Replacing the long-range repulsion in a C₁₁H₁₁ radical with one hexagon by a short-range lower bound

The molecule is C₁₁H₁₁, with the SMILES [CH2]c1c(C=C)cccc1C=C. Its 11 carbons, numbered in that order, have one π orbital each, and the 11 bonds are 1–2–3–4–5, 6–7–8–9–10–11, 2–9 and 3–6. The Hamiltonian is H = −t Σ hᵢⱼ + U Σ nᵢ↑nᵢ↓ + Σ Vᵢⱼ(nᵢ − 1)(nⱼ − 1), where hᵢⱼ = Σσ (c†ᵢσ cⱼσ + h.c.) hops along a bond. Here t = 2.4 eV and U = 11.26 eV. The geometry is idealized as flat, with bonds of 1.4 Å, regular rings, radial bonds from the rings and 120° angles in the chains; 2–3–4–5 and 2–9–10–11 are trans. The last sum has each pair of atoms once. At r Å apart, Vᵢⱼ is Ohno's form U/√(1 + (Ur/14.4)²) rounded to 0.01 eV, which at the shortest distances gives 7.59 eV at 1.40 Å, 5.25 eV at 2.425 Å and 4.68 eV at 2.80 Å.

E₀ is the lowest energy of this finite Pariser–Parr–Pople model with 11 π electrons. How much of the repulsion can a short-range model keep, while staying below it as an operator?

Bounds are rounded outwards (lower ones down, upper ones up), and the uniform repulsion W is rounded down. Errors come from the printed numbers.

Up to one-body terms the repulsion is ½Σᵢⱼ Vᵢⱼnᵢnⱼ, with Vᵢᵢ = U. Some of its rows are:
atom 1: 11.26, 7.59, 5.25, 4.68, 3.28, 3.67, 3.28, 3.67, 5.25, 4.68, 3.28
atom 2: 7.59, 11.26, 7.59, 5.25, 3.67, 5.25, 4.68, 5.25, 7.59, 5.25, 3.67
atom 3: 5.25, 7.59, 11.26, 7.59, 5.25, 7.59, 5.25, 4.68, 5.25, 3.67, 2.87
atom 4: 4.68, 5.25, 7.59, 11.26, 7.59, 5.25, 3.67, 3.28, 3.67, 2.87, 2.31
atom 5: 3.28, 3.67, 5.25, 7.59, 11.26, 4.68, 3.28, 2.77, 2.87, 2.31, 1.95
atom 6: 3.67, 5.25, 7.59, 5.25, 4.68, 11.26, 7.59, 5.25, 4.68, 3.28, 2.77

Put xᵢ = nᵢ − 1, so that Σxᵢ = 0; all eigenvalues below are on such neutral vectors. If V − W is positive semidefinite on them, dropping ½x·(V − W)x can only lower the energy. This is Onsager's argument, and it leaves the repulsion W and a one-body potential. The simpler model's ground state, tried in the full H, also gives an upper bound. A uniform on-site W can be as large as V's least eigenvalue, 1.619 eV, whose charge pattern is (0.17, −0.49, 0.45, −0.20, 0.08, −0.29, 0.24, −0.29, 0.45, −0.20, 0.08). With W = 1.61 eV, the dropped term's mean in H's numerical ground state is spread over V's eigenvectors as follows.

eigenvalue v | ⟨x²⟩ along it | ½(v − 1.61)⟨x²⟩
1.619 | 0.7793 | 0.004
2.203 | 0.6258 | 0.186
2.609 | 0.5829 | 0.291
3.230 | 0.5804 | 0.470
4.019 | 0.5237 | 0.631
5.439 | 0.3144 | 0.602
6.179 | 0.2354 | 0.538
10.013 | 0.1277 | 0.537
12.190 | 0.1257 | 0.665
17.318 | 0.0647 | 0.508

A small semidefinite program then chooses, for each of three ranges, a W that is positive semidefinite on neutral vectors and makes that mean nearly least, and V − W ⪰ 0 is checked exactly after rounding. The table has one entry of each symmetry class where some W isn't 0.

atom or pair | V | W on-site | W up to one bond | W up to two bonds
1 | 11.26 | 5.60 | 5.94 | 4.75
2 | 11.26 | 0.06 | 3.81 | 5.35
3 | 11.26 | 1.95 | 4.09 | 5.60
4 | 11.26 | 0.63 | 4.32 | 5.21
5 | 11.26 | 5.40 | 6.32 | 6.00
6 | 11.26 | 1.08 | 4.74 | 5.27
7 | 11.26 | 3.01 | 5.86 | 6.52
1–2 | 7.59 | 0 | 1.65 | 1.99
2–3 | 7.59 | 0 | 1.27 | 2.12
3–4 | 7.59 | 0 | 1.24 | 2.49
3–6 | 7.59 | 0 | 1.40 | 2.00
4–5 | 7.59 | 0 | 2.01 | 2.23
6–7 | 7.59 | 0 | 2.14 | 2.53
1–3 | 5.25 | 0 | 0 | 0.53
2–4 | 5.25 | 0 | 0 | 0.57
2–6 | 5.25 | 0 | 0 | 0.23
3–5 | 5.25 | 0 | 0 | 0.81
3–7 | 5.25 | 0 | 0 | 0.45
3–9 | 5.25 | 0 | 0 | 0.34
4–6 | 5.25 | 0 | 0 | 0.34
6–8 | 5.25 | 0 | 0 | 0.43

Each interacting model's energy is certified by Barta's inequality in Lieb's cone of spin-reflection-positive states, in about 2.9 s. The best determinant found gives −22.057 eV, which is 1.449 eV above the last row's upper bound. Errors are measured from that bound, as shares of this correlation energy.

W | largest eigenvalue of V − W | dropped term's mean in H's state | Σ⟨nᵢ↑nᵢ↓⟩ in the simpler model | E₀ ≥ | E₀ ≤ | lower bound's error
none (Hartree) | 17.32 | 7.618 | 2.69 | −32.840 | −21.498 | 644%
uniform on-site | 15.71 | 4.432 | 2.39 | −28.751 | −22.457 | 362%
on-site | 15.02 | 3.299 | 2.21 | −27.370 | −22.781 | 267%
up to one bond | 9.87 | 1.268 | 2.09 | −24.869 | −23.398 | 94%
up to two bonds | 8.05 | 0.850 | 2.06 | −24.430 | −23.420 | 64%
all of V | 0.00 | 0.000 | 1.98 | −23.507 | −23.506 | –

Cutting V off in the fluctuations x, while keeping the one-body potential, isn't safe. Taking U alone or U and the bonds' Vᵢⱼ as W leaves least eigenvalues of −9.64 and −10.99 eV in V − W, and gives energies of about −13.433 and −30.065 eV, the first of which is above E₀.